Building the Kantorovich potential of six electrons on 11 sites of a simple cubic lattice

A finite lattice model has six electrons, at most one per site. The sites are A (1,0,0), B (0,1,0), C (0,0,1), D (1,0,1), E (0,1,1), F (1,1,1), G (0,0,2), H (1,0,2), J (0,1,2), K (1,1,2), L (2,1,2). The screened pair energy 100 exp(−r/2)/r is rounded to w = 61, 35, 24, 18, 15, 12, 9 at squared distances r² = 1, 2, 3, 4, 5, 6, 8. The mean occupations are ρ = A 0.45, B 0.55, C 0.95, D 0.5, E 0.6, F 0.3, G 0.95, H 0.55, J 0.65, K 0.35, L 0.15. A plan is a mixture of configurations (lists of occupied sites) with these means, and V is the least mean repulsion of any plan. No quantum state with these occupations has less.

The pair energies are
   B  C  D  E  F  G  H  J  K  L
A 35 35 61 24 35 15 18 12 15 12
B    35 24 61 35 15 12 18 15  9
C       61 61 35 61 35 35 24 12
D          35 61 35 61 24 35 24
E             61 35 24 61 35 15
F                24 35 35 61 35
G                   61 61 35 15
H                      35 61 35
J                         61 18
K                            61

Given any potential u on the sites, call a configuration's repulsion minus its sum of u its net energy. If c is the lowest of the 462 net energies, averaging gives V ≥ c + Σ u_i ρ_i. Start from the potential of ρ less the one unit of charge nearest the site (its own first), rounded: u = A 115, B 120, C 220, D 206, E 214, F 184, G 203, H 183, J 188, K 171, L 81. The lowest is BCDGJL, with c = 447 − 120 − 220 − 206 − 203 − 188 − 81 = −571, so V ≥ −571 + 1101.05 = 530.05.

If every lowest configuration has at most k electrons in a set S, but ρ(S) > k, raising u on S by δ gains δ(ρ(S) − k), until a fuller configuration ties. Each step scans many sets for an S with a large gain. It lists the configurations that are lowest, then one that ties with them soonest and its present net energy.
1. S = ABCDEGHJ has ρ = 5.2 but gets 5 from BCDGJL. BDEGHJ has 6 there, at 562 − 120 − 206 − 214 − 203 − 183 − 188 = −552, so δ = 19. Now u = (134, 139, 239, 225, 233, 184, 222, 202, 207, 171, 81), c = −666, V ≥ 533.85.
2. S = CEFK has ρ = 2.2 but gets 1 from BCDGJL, BDEGHJ. ACEGHJ has 2 there, at 573 − 134 − 239 − 233 − 222 − 202 − 207 = −664, so δ = 2. Now u = (134, 139, 241, 225, 235, 186, 222, 202, 207, 173, 81), c = −668, V ≥ 536.25.
3. S = ADF has ρ = 1.25 but gets 1 from ACEGHJ, ACEGHK, ACEHJL, BCDEGK, BCDGJK, BCDGJL, BDEGHJ. ABCFHJ has 2 there, at 445 − 134 − 139 − 241 − 186 − 202 − 207 = −664, so δ = 4. Now u = (138, 139, 241, 229, 235, 190, 222, 202, 207, 173, 81), c = −672, V ≥ 537.25.
4. S = FG has ρ = 1.25 but gets at most 1 from ABCFHJ, ACEFHJ, ACEGHJ, ACEGHK, ACEHJL, BCDEGK, BCDGJK, BCDGJL, BDEGHJ. ACEFGH has 2 there, at 559 − 138 − 241 − 235 − 190 − 222 − 202 = −669, so δ = 3. Now u = (138, 139, 241, 229, 235, 193, 225, 202, 207, 173, 81), c = −675, V ≥ 538.

The lowest configurations can now be mixed into ρ, and such a plan attains the bound:
probability | configuration | repulsion | sum of u
0.2 | ACEFGH | 559 | 1234
0.2 | BCDGJK | 539 | 1214
0.15 | ACEGHJ | 573 | 1248
0.15 | BCDGJL | 447 | 1122
0.1 | BCDEGK | 567 | 1242
0.05 | ACEFHJ | 541 | 1216
0.05 | ACEGHK | 539 | 1214
0.05 | BCFGHJ | 532 | 1207
0.05 | BDEGHJ | 562 | 1237
Hence V = 0.2·559 + 0.2·539 + 0.15·573 + 0.15·447 + 0.1·567 + 0.05·541 + 0.05·539 + 0.05·532 + 0.05·562 = 538, which is 75.62 below the mean field, Σ_{i<j} w_ij ρ_i ρ_j = 613.62. Relative to that 75.62, the gap was 11% initially, 5.5% after step 1, 2.3% after step 2 and 0.99% after step 3.